Cf³⁶⁺ with a weaker or stronger exclusion principle

The californium ion Cf³⁶⁺ has 62 electrons and a fixed nucleus, with H = Σᵢ(−½∇ᵢ² − 98/rᵢ) + W (continuum, nonrelativistic, atomic units), where W sums 1/rᵢⱼ over 1891 pairs. Suppose that the electrons were fermions with g spin states: g = 2 is the real case, and g = 62 has the same lowest energy as bosons. Bound the lowest energy E(g) for g = 1, 2, 3, 8, 12 and 62.

Bounds on energies and on their ratios are rounded outwards (lower ones down, upper ones up). Gaps and percentages come from the printed numbers.

Without W, shell n holds gn² particles at −4802/n²:

g | shell populations | Σ 1/(2n²) | E(g) ≥
1 | 1, 4, 9, 16, 25, 7 | 187/72 | −24944
2 | 2, 8, 18, 32, 2 | 101/25 | −38801
3 | 3, 12, 27, 20 | 41/8 | −49221
8 | 8, 32, 22 | 83/9 | −88571
12 | 12, 48, 2 | 109/9 | −116316
62 | 62 | 31 | −297724

Smearing the 62 electrons to Gaussians of width s lowers their repulsion, and their difference from a screening charge (charges q shaped like exp(−r²/a²)) has a positive Coulomb energy. Dropping that square gives Onsager's inequality W ≥ Σᵢu(rᵢ) − D, with u(r) = maxₛ[Σq erf(r/√(a² + s²))/r − 1/(√(2π)s)] and D = ΣΣqq′/√(π(a² + a′²)). That leaves independent electrons, whose lowest levels we add up. This holds for every g, with g(2l + 1) places in each level of −½∇² − 98/r + u.

For g = 1, (q, a) = (2.5, 0.028), (8.3, 0.086), (20.2, 0.22), (30.6, 0.5) gives D ≤ 5226.46 and, per electron, the lower bounds 1s −4468.61, 2s −915.35, 2p³ −904.87, 3s −307.44, 3p³ −301.04, 3d⁵ −288.46, 4s −126.35, 4p³ −122.60, 4d⁵ −115.28, 4f⁷ −104.81, 5s −61.25, 5p³ −59.16, 5d⁵ −55.10, 5f⁷ −49.35, 5g⁹ −42.14, 6s −35.33, 6p³ −34.19, 6d³ −32.02, so E(1) ≥ −14028.55 − 5226.46 ≥ −19256. Hartree–Fock for 1s 2s 2p³ 3s 3p³ 3d⁵ 4s 4p³ 4d⁵ 4f⁷ 5s 5p³ 5d⁵ 5f⁷ 5g⁹ 6s 6p³ 6d³ gives E(1) ≤ −19060.

For g = 2, (q, a) = (1.8, 0.015), (6.2, 0.044), (16.5, 0.11), (37.2, 0.28) gives D ≤ 8430.80 (the unrounded sum of self-energies near 86.2, 349, 987, 1972 and cross terms near 271, 302, 269, 974, 918, 2302) and, per electron, the lower bounds 1s² −4285.00, 2s² −794.26, 2p⁶ −773.55, 3s² −237.84, 3p⁶ −227.17, 3d¹⁰ −206.75, 4s² −92.67, 4p⁶ −87.52, 4d¹⁰ −77.77, 4f¹⁴ −64.20, 5s² −48.06, so E(2) ≥ −21189.10 − 8430.80 ≥ −29620. Hartree–Fock for [Kr] 4d¹⁰ 4f¹⁴ 5s² gives E(2) ≤ −29203.

For g = 3, (q, a) = (2.3, 0.013), (8.3, 0.04), (24.7, 0.11), (26.5, 0.29) gives D ≤ 10561.37 and, per electron, the lower bounds 1s³ −4149.75, 2s³ −721.14, 2p⁹ −691.40, 3s³ −208.90, 3p⁹ −195.46, 3d¹⁵ −170.24, 4s³ −84.58, 4p⁹ −78.98, 4d⁸ −68.88, so E(3) ≥ −27290.31 − 10561.37 ≥ −37852. Hartree–Fock for 1s³ 2s³ 2p⁹ 3s³ 3p⁹ 3d¹⁵ 4s³ 4p⁹ 4d⁸ gives E(3) ≤ −37255.

For g = 8, (q, a) = (4, 0.0095), (4.7, 0.022), (26.7, 0.053), (26.4, 0.17) gives D ≤ 19648.28 and, per electron, the lower bounds 1s⁸ −3682.59, 2s⁸ −525.18, 2p²⁴ −466.21, 3s⁸ −149.15, 3p¹⁴ −131.70, so E(8) ≥ −47888.20 − 19648.28 ≥ −67537. Hartree–Fock for 1s⁸ 2s⁸ 2p²⁴ 3s⁸ 3p¹⁴ gives E(8) ≤ −66185.

For g = 12, (q, a) = (3.7, 0.0079), (7.6, 0.017), (38.2, 0.057), (12.3, 0.12) gives D ≤ 28022.74 and, per electron, the lower bounds 1s¹² −3383.96, 2s¹² −406.80, 2p³⁶ −334.93, 3s² −124.23, so E(12) ≥ −57795.06 − 28022.74 ≥ −85818. Hartree–Fock for 1s¹² 2s¹² 2p³⁶ 3s² gives E(12) ≤ −83855.

For g = 62, (q, a) = (2.7, 0.005), (17, 0.01), (29.6, 0.018), (12.6, 0.032) gives D ≤ 90400.42 (the unrounded sum of self-energies near 582, 11529, 19419, 1979 and cross terms near 4632, 4827, 1185, 27575, 7209, 11462) and, per electron, the lower bounds 1s⁶² −1792.64, so E(62) ≥ −111143.68 − 90400.42 ≥ −201545. Hartree–Fock for 1s⁶² gives E(62) ≤ −194809. By hand, 62 copies of exp(−ζr) with ζ = 98 − 5 × 61/16 = 78.9375 give −62ζ²/2 ≤ −193164.

Each gap, split by evaluating the steps in the determinant, against its exchange and self-interaction energy X (uncertified):

g | gap | gap/upper bound's size | smearing loss | dropped square | the rest | X | gap/X
1 | 196 | 1.0% | 72 | 121 | 3 | 341 | 0.57
2 | 417 | 1.4% | 182 | 233 | 2 | 435 | 0.96
3 | 597 | 1.6% | 267 | 326 | 4 | 488 | 1.2
8 | 1352 | 2.0% | 593 | 749 | 10 | 677 | 2.0
12 | 1963 | 2.3% | 844 | 1105 | 14 | 815 | 2.4
62 | 6736 | 3.5% | 2635 | 4048 | 53 | 1473 | 4.6

Thomas–Fermi theory would make E proportional to g^(2/3), which ratios of the bounds can test.

g | (g/2)^(2/3) | E(g)/E(2), certified | that scaling is
1 | 0.630 | 0.643 to 0.660 | too small
3 | 1.310 | 1.257 to 1.297 | too large
8 | 2.520 | 2.234 to 2.313 | too large
12 | 3.302 | 2.831 to 2.939 | too large
62 | 9.868 | 6.576 to 6.902 | too large

So the exclusion principle costs Cf³⁶⁺ between 165189 and 172342 hartree.